Power iteration with two-sided bounds for two electrons on a trigonal bipyramid

The bonds ⟨ij⟩ are 1–2, 1–3, 1–4, 1–5, 2–3, 2–4, 2–5, 3–4, 3–5. An up and a down electron hop with amplitude −t, and have energy U on the same site and V on bonded sites. Enclose the lowest eigenvalue E₀ for
  (a) t = 1 on 1–2, 1–3, 2–3 and 2 elsewhere; U = −2; V = 2
  (b) t = 3; U = 4; V = −4
  (c) t = 1; U = −4; V = −1
  (d) t = 1; U = 12; V = −1

Bounds are rounded outwards (lower ones down, upper ones up). Percentages come from the rounded numbers as printed.

(a) Let ψ depend on the particles' sites, in the order named. No off-diagonal element is positive, so by Perron–Frobenius some ground state is nonnegative and has every symmetry. Up to the site permutations (1 2 3), (1 2) and (4 5), and exchanging the electrons, the amplitudes (with their weights) are ψ₁ on [1,1] (3), ψ₂ on [1,2] (6), ψ₃ on [1,4] (12), ψ₄ on [4,4] (2), ψ₅ on [4,5] (2). The weight w counts the configurations that share an amplitude. H is symmetric for the squared norm Σ wψ², and ⟨H⟩ = Σ wψ(Hψ)/Σ wψ². On the amplitudes, H acts as
  (Hψ)₁ = −2ψ₁ − 4ψ₂ − 8ψ₃
  (Hψ)₂ = −2ψ₁ − 8ψ₃
  (Hψ)₃ = −2ψ₁ − 4ψ₂ − 2ψ₄ − 2ψ₅
  (Hψ)₄ = −12ψ₃ − 2ψ₄
  (Hψ)₅ = −12ψ₃

For any positive ψ, E₀ lies between the least and the greatest ratio Hψ/ψ (Collatz–Wielandt), taken entry by entry. A well-chosen constant minus H amplifies the ground state. Apply 4 − H repeatedly, removing common factors. Each row gives valid bounds, rounded outwards, with the first entry that sets each, and the best are kept:
ψ | Hψ | least ratio | greatest ratio
(1, 1, 1, 1, 1) | (−14, −10, −10, −14, −12) | −14.0000 (ψ₁) | −10.0000 (ψ₂)
(9, 7, 7, 9, 8) | (−102, −74, −80, −102, −84) | −11.4286 (ψ₃) | −10.5000 (ψ₅)
(69, 51, 54, 69, 58) | (−774, −570, −596, −786, −648) | −11.3914 (ψ₄) | −11.0370 (ψ₃)
(525, 387, 406, 531, 440) | (−5846, −4298, −4540, −5934, −4872) | −11.1823 (ψ₃) | −11.0727 (ψ₅)
The last ψ has ⟨H⟩ = −51895554/4654643 ≤ −11.1492.

Hence −11.1823 ≤ E₀ ≤ −11.1492, a gap of 0.36% of the trial energy's depth below the best unsymmetrized configuration (at −2). Numerically (uncertified) E₀ ≈ −11.1493, so the lower bound has over 99% of the slack.

(b) Now
  (Hψ)₁ = 4ψ₁ − 12ψ₂ − 12ψ₃
  (Hψ)₂ = −6ψ₁ − 10ψ₂ − 12ψ₃
  (Hψ)₃ = −3ψ₁ − 6ψ₂ − 10ψ₃ − 3ψ₄ − 3ψ₅
  (Hψ)₄ = −18ψ₃ + 4ψ₄
  (Hψ)₅ = −18ψ₃

Apply 4 − H repeatedly:
ψ | Hψ | least ratio | greatest ratio
(1, 1, 1, 1, 1) | (−20, −28, −25, −14, −18) | −28.0000 (ψ₂) | −14.0000 (ψ₄)
(24, 32, 29, 18, 22) | (−636, −812, −674, −450, −522) | −26.5000 (ψ₁) | −23.2413 (ψ₃)
(366, 470, 395, 261, 305) | (−8916, −11636, −9566, −6066, −7110) | −24.7575 (ψ₂) | −23.2413 (ψ₄)
The last ψ has ⟨H⟩ = −95449680/3921860 ≤ −24.3378.

Hence −24.7575 ≤ E₀ ≤ −24.3378, a gap of 2.1% of the trial energy's depth below the best unsymmetrized configuration (at −4). Numerically E₀ ≈ −24.3463, so the lower bound has 98% of the slack.

(c) Now
  (Hψ)₁ = −4ψ₁ − 4ψ₂ − 4ψ₃
  (Hψ)₂ = −2ψ₁ − 3ψ₂ − 4ψ₃
  (Hψ)₃ = −ψ₁ − 2ψ₂ − 3ψ₃ − ψ₄ − ψ₅
  (Hψ)₄ = −6ψ₃ − 4ψ₄
  (Hψ)₅ = −6ψ₃

Apply −2 − H repeatedly:
ψ | Hψ | least ratio | greatest ratio
(1, 1, 1, 1, 1) | (−12, −9, −8, −10, −6) | −12.0000 (ψ₁) | −6.0000 (ψ₅)
(10, 7, 6, 8, 4) | (−92, −65, −54, −68, −36) | −9.2858 (ψ₂) | −8.5000 (ψ₄)
(72, 51, 42, 52, 28) | (−660, −465, −380, −460, −252) | −9.1667 (ψ₁) | −8.8461 (ψ₄)
(516, 363, 296, 356, 196) | (−4700, −3305, −2682, −3200, −1776) | −9.1086 (ψ₁) | −8.9887 (ψ₄)
The last ψ has ⟨H⟩ = −26974946/2971078 ≤ −9.0791.

Hence −9.1086 ≤ E₀ ≤ −9.0791, a gap of 0.58% of the trial energy's depth below the best unsymmetrized configuration (at −4). Numerically E₀ ≈ −9.0795, so the lower bound has 99% of the slack.

(d) Now
  (Hψ)₁ = 12ψ₁ − 4ψ₂ − 4ψ₃
  (Hψ)₂ = −2ψ₁ − 3ψ₂ − 4ψ₃
  (Hψ)₃ = −ψ₁ − 2ψ₂ − 3ψ₃ − ψ₄ − ψ₅
  (Hψ)₄ = −6ψ₃ + 12ψ₄
  (Hψ)₅ = −6ψ₃

Apply 10 − H repeatedly:
ψ | Hψ | least ratio | greatest ratio
(1, 1, 1, 1, 1) | (4, −9, −8, 6, −6) | −9.0000 (ψ₂) | 6.0000 (ψ₄)
(6, 19, 18, 4, 16) | (−76, −141, −118, −60, −108) | −15.0000 (ψ₄) | −6.5555 (ψ₃)
(136, 331, 298, 100, 268) | (−884, −2457, −2060, −588, −1788) | −7.4230 (ψ₂) | −5.8800 (ψ₄)
The last ψ has ⟨H⟩ = −13682802/1942150 ≤ −7.0451.

Hence −7.4230 ≤ E₀ ≤ −7.0451, a gap of 6.3% of the trial energy's depth below the best unsymmetrized configuration (at −1). Numerically E₀ ≈ −7.0587, so the lower bound has 96% of the slack.